Density-matrix bounds for SiN⁻ as its bond stretches, (8e, 7o)

The bond length is set to r = 1.4, 1.59, 1.9, 2.3, 2.7, 3.2 and 4 Å. At each point H is the Coulomb Hamiltonian of 8 electrons in the 7 natural orbitals of a ¹A₁ CASSCF/cc-pVTZ solution, with 7 inner orbitals (5 a₁, 1 b₁, 1 b₂) kept full. This finite model is defined by its integrals in double precision, and its lower bounds say nothing about the continuum.

Orbitals at 1.59 Å (C2v labels; main atomic weights):
1 (a₁): nonbonding σ; N 2s 56%, N 2p 15%
2 (a₁): σ; N 2p 66%, Si 3p 26%
3 (b₁), 4 (b₂): π; N 2p 59%, Si 3p 40%
5 (b₁), 6 (b₂): π*; Si 3p 55%, N 2p 41%
7 (a₁): σ*; Si 3p 41%, N 2p 18%, Si 3s 15%, non-valence 14%

E(r) is H's lowest singlet eigenvalue, in millihartree (mEh) from −343.337 hartree. The correlation energy will mean its depth below the restricted Hartree–Fock solution of H that is reached from Φ, the closed-shell determinant of these orbitals with most weight in that state. How do the lower bounds hold up along this path, and do MP2 or coupled cluster fall below them?

Energy bounds are rounded outwards (lower ones down, upper ones up), and MP2, CCSD and CCSD(T) energies towards E. The bounds' gaps, and the percentages that follow, come from the printed numbers.

⟨H⟩ is linear in the one- and two-electron density matrices (the moments), so its minimum under conditions that every state obeys is a lower bound, here certified in interval arithmetic. The minimizing moments are called the optimum. With annihilators a, occupations n = a†a and their total N, ⟨B†B⟩ ≥ 0 for any linear combination B of monomials aa (D), a†a† (Q) or a†a (G). For aaa (T1) or a†aa (T2), the three-electron terms cancel in ⟨B†B + BB†⟩ ≥ 0. The moments are spin-invariant, and obey the sum rules ⟨X(N − 8)⟩ = ⟨XS_z⟩ = 0 for X = 1 or a†a.

Full CI gives the trial state Ψ (¹A₁), which is numerically exact, so the gaps below are the lower bounds' own slack.
r | natural occupations | weight of Φ | correlation energy | E ≤
1.4 Å | 1.99 1.98 1.94 1.94 0.06 0.06 0.02 | 0.93 | 108 | −74.721
1.59 Å | 1.99 1.97 1.92 1.92 0.08 0.08 0.03 | 0.91 | 128 | −128.091
1.9 Å | 1.99 1.94 1.85 1.85 0.15 0.15 0.06 | 0.84 | 171 | −89.39
2.3 Å | 1.99 1.87 1.65 1.65 0.35 0.35 0.13 | 0.64 | 209 | −10.62
2.7 Å | 2.00 1.73 1.36 1.36 0.64 0.64 0.27 | 0.37 | 226 | 33.61
3.2 Å | 2.00 1.47 1.15 1.15 0.85 0.85 0.53 | 0.18 | 262 | 52.61
4 Å | 2.00 1.21 1.04 1.04 0.96 0.96 0.79 | 0.10 | 312 | 59.50

Lower bounds, with each gap as a share of the correlation energy:
r | DQ | DQG | DQG+T1 | DQG+T1+T2
1.4 Å | −590 (477%) | −81.00 (5.8%) | −78.49 (3.5%) | −75.411 (0.64%)
1.59 Å | −763 (496%) | −134.84 (5.3%) | −132.96 (3.8%) | −129.173 (0.85%)
1.9 Å | −971 (516%) | −100.51 (6.5%) | −97.74 (4.9%) | −91.69 (1.3%)
2.3 Å | −1206 (572%) | −27.15 (7.9%) | −22.15 (5.5%) | −14.97 (2.1%)
2.7 Å | −1390 (630%) | 16.44 (7.6%) | 22.52 (4.9%) | 28.70 (2.2%)
3.2 Å | −1571 (620%) | 39.88 (4.9%) | 44.74 (3.0%) | 48.92 (1.4%)
4 Å | −1761 (583%) | 52.84 (2.1%) | 54.94 (1.5%) | 56.51 (0.96%)
mean seconds | 0.04 | 0.09 | 0.2 | 0.7

Next is the DQG optimum, uncertified. An eigenvalue is the least value of a condition's mean square over B with coefficients of norm 1 (– if above −10⁻⁵).
r | DQG gap | largest difference from Ψ's occupations | T1 eigenvalue | T2 eigenvalue | gap closed by T1
1.4 Å | 6.279 | 0.0090 | −0.0050 | −0.0070 | 40%
1.59 Å | 6.749 | 0.012 | −0.0047 | −0.0079 | 28%
1.9 Å | 11.12 | 0.023 | −0.0071 | −0.016 | 25%
2.3 Å | 16.53 | 0.012 | −0.022 | −0.028 | 30%
2.7 Å | 17.17 | 0.018 | −0.030 | −0.054 | 35%
3.2 Å | 12.73 | 0.057 | −0.039 | −0.066 | 38%
4 Å | 6.66 | 0.095 | −0.070 | −0.11 | 32%

At 1.59 Å, Ψ has the leading weights |2222000⟩ 0.906, |2211110⟩ 0.023, |2202200⟩ 0.020 (digits are occupations of that point's natural orbitals, in order). The DQG optimum violates T1, for example on orbitals 1 [nonbonding σ], 3, 4 [π] and 5, 6 [π*]. Take B₁ = a₄↑a₃↑a₁↑ and B₂ = a₆↑a₅↑a₁↑ (braces are anticommutators).
rounded mean of | Ψ | DQG
{B₁†, B₁} = n₁↑n₃↑n₄↑ + (1−n₁↑)(1−n₃↑)(1−n₄↑) = 1 − n₁↑ − n₃↑ − n₄↑ + n₁↑n₃↑ + n₁↑n₄↑ + n₃↑n₄↑ | 0.9217 | 0.9133
{B₂†, B₂} = n₁↑n₅↑n₆↑ + (1−n₁↑)(1−n₅↑)(1−n₆↑) | 0.0057 | 0.0008
{B₁†, B₂} = [n₁↑ + (1−n₁↑)]a†₃↑a†₄↑a₆↑a₅↑ = a†₃↑a†₄↑a₆↑a₅↑ | −0.0536 | −0.0540
In the last column the cross term's size exceeds the Cauchy–Schwarz limit √(0.9133×0.0008) = 0.0270. For B = B₁ + 11B₂, ⟨B†B + BB†⟩ = 0.9133 + 121×0.0008 − 22×0.0540 = −0.1779, against 0.4322 in Ψ. Alone, this 2×2 block gives E ≥ −134.73, closing 1.6% of the gap.

That optimum also violates T2, for example on orbitals 1 [nonbonding σ], 3 [π] and 6 [π*]. Take B₁ = a†₃↓a₆↓a₁↑ and B₂ = a†₃↑a₆↑a₁↑.
rounded mean of | Ψ | DQG
{B₁†, B₁} = n₁↑(1−n₃↓)n₆↓ + (1−n₁↑)n₃↓(1−n₆↓) = n₃↓ − n₁↑n₃↓ + n₁↑n₆↓ − n₃↓n₆↓ | 0.0091 | 0.0043
{B₂†, B₂} = n₁↑(1−n₃↑)n₆↑ + (1−n₁↑)n₃↑(1−n₆↑) | 0.0091 | 0.0041
{B₁†, B₂} = −[n₁↑ + (1−n₁↑)]a†₃↑a†₆↓a₆↑a₃↓ = −a†₃↑a†₆↓a₆↑a₃↓ | −0.0038 | −0.0061
In the last column the cross term's size exceeds the Cauchy–Schwarz limit √(0.0043×0.0041) = 0.0042. For B = B₁ + B₂, ⟨B†B + BB†⟩ = 0.0043 + 0.0041 − 2×0.0061 = −0.0038, against 0.0106 in Ψ. Alone, this 2×2 block gives E ≥ −134.79, closing 0.7% of the gap.

At 2.7 Å, where the DQG gap is largest in mEh, Ψ has the leading weights |2222000⟩ 0.374, |2211110⟩ 0.135, |2202200⟩ 0.122. The DQG optimum violates T2, for example on orbitals 4 [π], 5, 6 [π*] and 7 [σ*]. Take B₁ = a†₄↓a₅↑a₄↑, B₂ = a†₆↓a₆↑a₅↑ and B₃ = a†₇↓a₇↑a₅↑.
rounded mean of | Ψ | DQG
{B₁†, B₁} = n₄↑(1−n₄↓)n₅↑ + (1−n₄↑)n₄↓(1−n₅↑) = n₄↓ − n₄↑n₄↓ + n₄↑n₅↑ − n₄↓n₅↑ | 0.065 | 0.050
{B₂†, B₂} = n₅↑n₆↑(1−n₆↓) + (1−n₅↑)(1−n₆↑)n₆↓ | 0.044 | 0.048
{B₃†, B₃} = n₅↑n₇↑(1−n₇↓) + (1−n₅↑)(1−n₇↑)n₇↓ | 0.030 | 0.009
{B₁†, B₂} = −[n₅↑ + (1−n₅↑)]a†₄↑a†₆↓a₆↑a₄↓ = −a†₄↑a†₆↓a₆↑a₄↓ | −0.029 | −0.035
{B₁†, B₃} = −[n₅↑ + (1−n₅↑)]a†₄↑a†₇↓a₇↑a₄↓ = −a†₄↑a†₇↓a₇↑a₄↓ | 0.007 | −0.019
{B₂†, B₃} = [n₅↑ + (1−n₅↑)]a†₆↑a†₇↓a₇↑a₆↓ = a†₆↑a†₇↓a₇↑a₆↓ | −0.027 | −0.030
For B = B₁ + B₂ + B₃, the last column gives ⟨B†B + BB†⟩ = 0.050 + 0.048 + 0.009 − 2×0.035 − 2×0.019 − 2×0.030 = −0.061, against 0.041 in Ψ. Alone, this 3×3 block gives E ≥ 17.33, closing 5.2% of the gap.

That optimum also violates T1, for example on orbitals 2 [σ], 3 [π], 5 [π*] and 7 [σ*]. Take B₁ = a₇↓a₇↑a₃↑ and B₂ = a₇↑a₅↓a₂↑.
rounded mean of | Ψ | DQG
{B₁†, B₁} = n₃↑n₇↑n₇↓ + (1−n₃↑)(1−n₇↑)(1−n₇↓) = 1 − n₃↑ − n₇↑ − n₇↓ + n₃↑n₇↑ + n₃↑n₇↓ + n₇↑n₇↓ | 0.290 | 0.308
{B₂†, B₂} = n₂↑n₅↓n₇↑ + (1−n₂↑)(1−n₅↓)(1−n₇↑) | 0.051 | 0.018
{B₁†, B₂} = −[n₇↑ + (1−n₇↑)]a†₃↑a†₇↓a₅↓a₂↑ = −a†₃↑a†₇↓a₅↓a₂↑ | −0.107 | −0.095
In the last column the cross term's size exceeds the Cauchy–Schwarz limit √(0.308×0.018) = 0.074. For B = B₁ + 3B₂, ⟨B†B + BB†⟩ = 0.308 + 9×0.018 − 6×0.095 = −0.100, against 0.107 in Ψ. Alone, this 2×2 block gives E ≥ 16.56, closing 0.7% of the gap.

At 4 Å, Ψ has the leading weights |2211110⟩ 0.111, |2222000⟩ 0.097, |2202200⟩ 0.084. The DQG optimum violates T2, for example on orbitals 2 [σ], 3 [π], 5 [π*] and 7 [σ*]. Take B₁ = a†₇↓a₅↑a₂↓ and B₂ = a†₇↓a₇↑a₃↓.
rounded mean of | Ψ | DQG
{B₁†, B₁} = n₂↓n₅↑(1−n₇↓) + (1−n₂↓)(1−n₅↑)n₇↓ = n₇↓ + n₂↓n₅↑ − n₂↓n₇↓ − n₅↑n₇↓ | 0.389 | 0.463
{B₂†, B₂} = n₃↓n₇↑(1−n₇↓) + (1−n₃↓)(1−n₇↑)n₇↓ | 0.204 | 0.055
{B₁†, B₂} = [(1−n₇↓) + n₇↓]a†₂↓a†₅↑a₇↑a₃↓ = a†₂↓a†₅↑a₇↑a₃↓ | −0.214 | −0.190
In the last column the cross term's size exceeds the Cauchy–Schwarz limit √(0.463×0.055) = 0.160. For B = B₁ + 2B₂, ⟨B†B + BB†⟩ = 0.463 + 4×0.055 − 4×0.190 = −0.077, against 0.349 in Ψ. Alone, this 2×2 block, the better of two tried, gives E ≥ 52.89, closing 0.8% of the gap.

MP2, CCSD (iterated from the CISD amplitudes) and CCSD(T) are floating-point values for the same H, on the restricted Hartree–Fock solution that Φ relaxes to. A value below a lower bound is marked with the first rung that shows it. A – means that the method was not run, the reference being too poor, or did not converge. Unmarked values lie above E.
r | HOMO–LUMO gap (hartree) | MP2 | CCSD | CCSD(T)
1.4 Å | 0.66 | −73.58 | −73.15 | −73.42
1.59 Å | 0.57 | −132.9 < DQG+T1+T2 | −125.6 | −125.8
1.9 Å | 0.43 | −113.6 < DQG | −83.6 | −84.0
2.3 Å | 0.27 | 120.9 | −5.0 | −64.1 < DQG
2.7 Å | 0.25 | 214.8 | – | –
3.2 Å | 0.24 | 269.1 | – | –
4 Å | 0.20 | 307.3 | – | –
MP2 is below this H's exact energy at 1.59 Å and 1.9 Å, at 1.9 Å by at least −91.69 − (−113.6) = 21.91 mEh (13% of the correlation energy). CCSD(T) is below this H's exact energy at 2.3 Å, by at least −14.97 − (−64.1) = 49.13 mEh (24% of the correlation energy).

One point's lower bound and another's upper bound enclose E(4 Å) − E(1.59 Å), which the trial energies put at 187.591.
conditions | at least | at most | width over that
DQG | 52.84 − (−128.091) = 180.931 | 59.50 − (−134.84) = 194.34 | 7.1%
DQG+T1 | 54.94 − (−128.091) = 183.031 | 59.50 − (−132.96) = 192.46 | 5.0%
DQG+T1+T2 | 56.51 − (−128.091) = 184.601 | 59.50 − (−129.173) = 188.673 | 2.2%
DQG proves that 1.59 Å is the lowest of these points in this orbital space, whereas DQ cannot rule out 1.4 Å, 1.9 Å, 2.3 Å, 2.7 Å, 3.2 Å or 4 Å.